The equation of state of the Hubbard model on a chain with triangles, hexagons and five sites per cell

Spin-½ electrons move on an infinite one-dimensional lattice with sites A, B, C, D and E in each cell. Each cell's bonds, with the far end's cell offset in brackets, are of four types:
  α: A–B, B–D(1)
  β: A–C, C–D
  γ: A–D
  δ: C–E, C–E(1)
Coordination numbers are 3 for A and D, 2 for B and E, and 4 for C.

  H = −Σ_bonds t T_ij + Σ_sites U d_i,

with T_ij = Σ_σ (c†_iσ c_jσ + h.c.), n_i = n_i↑ + n_i↓ and d_i = n_i↑ n_i↓. Here t = 1 and U = 16. Let e(n) be the ground-state energy per site at n electrons per site. What do bounds on it prove about the chemical potential, the charge gap at n = 7/5 and phase separation?

Bounds are rounded outwards (lower ones down, upper ones up), and the lines' intercepts down. Percentages come from the printed numbers.

Lower bounds come from Anderson's argument. In a symmetry-averaged state equivalent terms have equal means, so one cell of H − μ Σ n_i has the same mean as any cluster operator h with the same total coefficient for each type of term. That mean is at least the lowest level of h over all particle numbers, or the sum of these if several clusters share h. The equivalent sites are A ~ D. The coefficients are optimized on the sites A0 B0 C0 D0 (I) and C0 E0 C1 E1 (II), and then on A0 B0 C0 D0 A1 C1 D1 E1, there with T_ij and S_i·S_j allowed on further pairs (S_i the spin at i), in 5 s a point. Sites are named by position, so B1 is site B of cell 1. Upper bounds are from matrix-product states of bond dimension up to 56. The gap between the two is given relative to the energy that the upper bound gains over uncorrelated sites, filled at random so as to minimize just the on-site terms.

At n = 7/5, with sites numbered from 1 as listed, the coefficients on four sites, at μ = 15.89, round to
  h on I = −2 T_12 − 1.35 T_13 − 0.65 T_34 − T_14 + 29.87 d_1 + 2.13 d_4 + 16 d_2 + 3.8 d_3 − 29.22 n_1 − 2.56 n_4 − 15.89 n_2 − 4.25 n_3.
  h on II = −0.6 T_12 − 0.87 T_14 − 0.53 T_34 + 9.51 d_1 + 2.69 d_3 + 4.72 d_2 + 11.28 d_4 − 9.13 n_1 − 2.51 n_3 − 4.64 n_2 − 11.25 n_4.
With 0, 1, 2, … electrons the lowest levels are about 0.00, −29.62, −45.97, −51.00, −53.85, −55.083, −55.089, −54.88, −52.04 on I; 0.00, −11.59, −20.78, −25.44, −28.12, −28.764, −28.771, −28.22, −26.86 on II. The proved minima give e ≥ [−55.0890 − 28.7706 + 15.89 × 7]/5 ≥ 5.474. A separate certificate, not shown, has less rounded coefficients, and its own minima over all particle numbers give 5.475.

The table's other lower bounds, including all those on 8 sites, come from separate certificates that are not shown. Unless stated otherwise, what follows uses the better lower bound in each row. Each certificate holds at every density, as a line of slope μ below e(n).
n | lower bound, 4 sites | lower bound, 8 sites | upper bound | uncorrelated sites | gap | the better bound's line
1/5 | −0.589 | −0.549 | −0.524 | 0 | 4.8% | −0.056 − 2.466n
2/5 | −0.957 | −0.834 | −0.786 | 0 | 6.1% | −0.538 − 0.742n
3/5 | −1.045 | −0.910 | −0.839 | 0 | 8.5% | −0.873 − 0.062n
4/5 | −0.828 | −0.716 | −0.653 | 0 | 9.6% | −2.096 + 1.724n
1 | −0.303 | −0.236 | −0.199 | 0 | 19% | −8.114 + 7.878n
6/5 | 2.397 | 2.522 | 2.576 | 3.200 | 8.7% | −14.712 + 14.361n
7/5 | 5.475 | 5.555 | 5.642 | 6.400 | 11% | −16.592 + 15.819n
8/5 | 8.761 | 8.842 | 8.888 | 9.600 | 6.5% | −18.635 + 17.173n
9/5 | 12.343 | 12.347 | 12.377 | 12.800 | 7.1% | −20.023 + 17.983n
Exactly, e(0) = 0 and e(2) = 16.

Since e is convex, its slopes on either side of n lie between those of any chords to a lower and a higher density. The best chords give:
  n = 1/5: μ ≥ (−0.549 − 0)/0.2 ≥ −2.75 and μ ≤ (−0.786 + 0.549)/0.2 ≤ −1.18
  n = 2/5: μ ≥ (−0.834 + 0.524)/0.2 ≥ −1.55 and μ ≤ (−0.839 + 0.834)/0.2 ≤ −0.02
  n = 3/5: μ ≥ (−0.910 + 0.786)/0.2 ≥ −0.62 and μ ≤ (−0.653 + 0.910)/0.2 ≤ 1.29
  n = 4/5: μ ≥ (−0.716 + 0.839)/0.2 ≥ 0.61 and μ ≤ (−0.199 + 0.716)/0.2 ≤ 2.59
  n = 1: μ ≥ (−0.236 + 0.653)/0.2 ≥ 2.08 and μ ≤ (2.576 + 0.236)/0.2 ≤ 14.06
  n = 6/5: μ ≥ (2.522 + 0.199)/0.2 ≥ 13.60 and μ ≤ (5.642 − 2.522)/0.2 ≤ 15.60
  n = 7/5: μ ≥ (5.555 − 2.576)/0.2 ≥ 14.89 and μ ≤ (8.888 − 5.555)/0.2 ≤ 16.67
  n = 8/5: μ ≥ (8.842 − 5.642)/0.2 ≥ 16.00 and μ ≤ (12.377 − 8.842)/0.2 ≤ 17.68
  n = 9/5: μ ≥ (12.347 − 8.888)/0.2 ≥ 17.29 and μ ≤ (16 − 12.347)/0.2 ≤ 18.27
The charge gap at n = 7/5, the jump of the slope, is at most 16.67 − 14.89 = 1.78. Chords cannot show that it is positive.

If two densities coexist, e is linear between them. That rules out these pairs, and any that enclose them:
  0 and 2/5: mixed with weights 1/2 and 1/2, they have energy at least −0.417, but e(1/5) ≤ −0.524;
  1/5 and 3/5: mixed with weights 1/2 and 1/2, they have energy at least −0.730, but e(2/5) ≤ −0.786;
  2/5 and 4/5: mixed with weights 1/2 and 1/2, they have energy at least −0.775, but e(3/5) ≤ −0.839;
  3/5 and 1: mixed with weights 1/2 and 1/2, they have energy at least −0.573, but e(4/5) ≤ −0.653;
  4/5 and 6/5: mixed with weights 1/2 and 1/2, they have energy at least 0.903, but e(1) ≤ −0.199;
  1 and 7/5: mixed with weights 1/2 and 1/2, they have energy at least 2.659, but e(6/5) ≤ 2.576;
  6/5 and 8/5: mixed with weights 1/2 and 1/2, they have energy at least 5.682, but e(7/5) ≤ 5.642;
  7/5 and 9/5: mixed with weights 1/2 and 1/2, they have energy at least 8.951, but e(8/5) ≤ 8.888;
  8/5 and 2: mixed with weights 1/2 and 1/2, they have energy at least 12.421, but e(9/5) ≤ 12.377.

At a given μ the density minimizes e − μn. A line a + sn and a trial value Φ of e − μn then require a + (s − μ)n ≤ Φ.
  At μ = 1.5 the state with n = 4/5 reaches −1.853, so n ≥ (−1.853 + 0.873)/(−0.062 − 1.5) ≥ 0.62 and n ≤ (−1.853 + 8.114)/(7.878 − 1.5) ≤ 0.99.
  At μ = 5.5 the state with n = 1 reaches −5.699, so n ≥ (−5.699 + 2.096)/(1.724 − 5.5) ≥ 0.95 and n ≤ (−5.699 + 8.114)/(7.878 − 5.5) ≤ 1.02.
  At μ = 10 the state with n = 1 reaches −10.199, so n ≥ (−10.199 + 8.114)/(7.878 − 10) ≥ 0.98 and n ≤ (−10.199 + 14.712)/(14.361 − 10) ≤ 1.04.
  At μ = 14 the state with n = 6/5 reaches −14.224, so n ≥ (−14.224 + 8.114)/(7.878 − 14) ≥ 0.99 and n ≤ (−14.224 + 16.592)/(15.819 − 14) ≤ 1.31.